The lowest band of a two-dimensional electron in a reversing magnetic field

H = −∂²/∂x² + (−i∂/∂y − A(x))² + V(x) acts in the continuum plane. The field B = A′ is −1 for x < 0, 1 for 0 < x < 2 and 1 for x > 2, and A(0) = 0. V is 0.5 for 0 < x < 2, and otherwise 0. Enclose E, the bottom of the spectrum.

Bounds are rounded outwards (lower ones down, upper ones up), and the least values of G and the parabolas' minima are rounded down. Gaps come from the printed numbers.

Here A = −x, x and x in turn. For ψ = e^(iky)f(x), the potential for f is (A − k)² + V, with lowest level E(k). The commutator of the two velocities gives H ≥ B + V ≥ −1. Dropping the field altogether gives 0.

From above, take f = 9 − x² on −3 < x < 3, and 0 elsewhere.
x | ∫f² | ∫f′² | ∫Af² | ∫A²f²
−3 to 0 | 648/5 | 36 | 243/2 | 5832/35
0 to 2 | 602/5 | 32/3 | 302/3 | 4168/35
2 to 3 | 46/5 | 76/3 | 125/6 | 1664/35
The best k is ⟨A⟩ ≈ 0.9375, with energy 0.2778 + 1.2857 − 0.8789 + 0.2323 (the last from V), so E ≤ 0.917.

At k = 0.8, for any continuous F, expanding ∫(f′ + Ff)² ≥ 0 bounds E(k) by the least of G = F′ − F² + (A − 0.8)² + V.
x | F | G | least
below −2 | 0.52 + 0.9x | 1.2696 + 0.664x + 0.19x² | 0.701
−2 to −1.75 | 0.56 + 0.92x | 1.2464 + 0.5696x + 0.1536x² | 0.718
−1.75 to −1.5 | 0.56 + 0.92x | 1.2464 + 0.5696x + 0.1536x² | 0.720
−1.5 to −1.25 | 0.5 + 0.88x | 1.27 + 0.72x + 0.2256x² | 0.697
−1.25 to −1 | 0.5 + 0.88x | 1.27 + 0.72x + 0.2256x² | 0.722
−1 to −0.75 | 0.42 + 0.8x | 1.2636 + 0.928x + 0.36x² | 0.695
−0.75 to −0.5 | 0.36 + 0.72x | 1.2304 + 1.0816x + 0.4816x² | 0.690
−0.5 to −0.25 | 0.3 + 0.6x | 1.15 + 1.24x + 0.64x² | 0.690
−0.25 to 0 | 0.26 + 0.44x | 1.0124 + 1.3712x + 0.8064x² | 0.720
0 to 0.25 | 0.26 − 0.04x | 1.0324 − 1.5792x + 0.9984x² | 0.700
0.25 to 0.5 | 0.2 + 0.2x | 1.3 − 1.68x + 0.96x² | 0.700
0.5 to 0.75 | 0.12 + 0.36x | 1.4856 − 1.6864x + 0.8704x² | 0.710
0.75 to 1 | 0.09 + 0.4x | 1.5319 − 1.672x + 0.84x² | 0.699
1 to 1.25 | 0.09 + 0.4x | 1.5319 − 1.672x + 0.84x² | 0.699
1.25 to 1.5 | 0.14 + 0.36x | 1.4804 − 1.7008x + 0.8704x² | 0.714
1.5 to 1.75 | 0.38 + 0.2x | 1.1956 − 1.752x + 0.96x² | 0.727
1.75 to 2 | 1.01 − 0.16x | −0.0401 − 1.2768x + 0.9744x² | 0.709
above 2 | −1.31 + x | −0.0761 + 1.02x | 1.963
So E(0.8) ≥ 0.690, against an uncertified estimate of 0.795.

Outside −2.5 ≤ k ≤ 4.5, |A − k| ≥ 2.5 for 0 ≤ x ≤ 2. Any zero of A − k then has 2.5 magnetic lengths of uniform field on each side. Cut out with Neumann ends, that oscillator starts above 0.98|B|, and the potential is higher everywhere else, so E(k) ≥ 0.98. In between, E(k) − k² is a minimum of functions linear in k, so it's concave and lies above its chords. Fine step potentials bound E(k) at each node:
k | E(k) ≥ | parabola below E back to the last node (rounded) | its minimum
−2.5 | 9.706 | – | –
0.3 | 0.957 | k² − 0.9246k + 1.1444 | 0.957 at 0.3
0.7 | 0.802 | k² − 1.38750k + 1.28325 | 0.801 at 0.69
0.8 | 0.795 | k² − 1.5700k + 1.4110 | 0.794 at 0.79
0.86 | 0.795 | k² − 1.6600k + 1.4830 | 0.794 at 0.830
1 | 0.809 | k² − 1.7600k + 1.5690 | 0.794 at 0.88
1.4 | 0.902 | k² − 2.1675k + 1.9765 | 0.801 at 1.08
2 | 0.990 | k² − 3.2533k + 3.4967 | 0.850 at 1.63
2.6 | 0.999 | k² − 4.5850k + 6.1600 | 0.904 at 2.29
3.2 | 0.999 | k² − 5.8000k + 9.3190 | 0.909 at 2.90
3.8 | 0.999 | k² − 7.0000k + 13.1590 | 0.909 at 3.50
4.5 | 0.999 | k² − 8.3000k + 18.0990 | 0.876 at 4.15
The weakest stretch, 0.8 to 0.86, gives E ≥ 0.794.

Finite elements at k = 0.818 give E ≤ 0.794924. Adding nodes where the bound is weakest, with each E(k) bounded to five places:
nodes | weakest k | lower | gap/max abs(B) | seconds
2 | 1.62 | −7.3 | 8.1 | 0.9
4 | 3.25 | −0.6 | 1.4 | 2
7 | 2.60 | 0.63 | 0.16 | 3
11 | 0.86 | 0.7910 | 0.0039 | 4
14 | 0.81 | 0.794826 | 9.8e-5 | 5
With 14 nodes, the parabolas stay above the unrounded upper bound outside [0.7, 0.83], so any minimizing k lies there.

At k = 0.818, ⟨x⟩ ≈ −0.34, ⟨(A − k)²⟩ ≈ 0.320 and E″ ≈ 1.0, and the regions hold 0.6598, 0.3321 and 0.0081 of the state (uncertified). The band dips at least 0.205 below the bulk Landau level 1.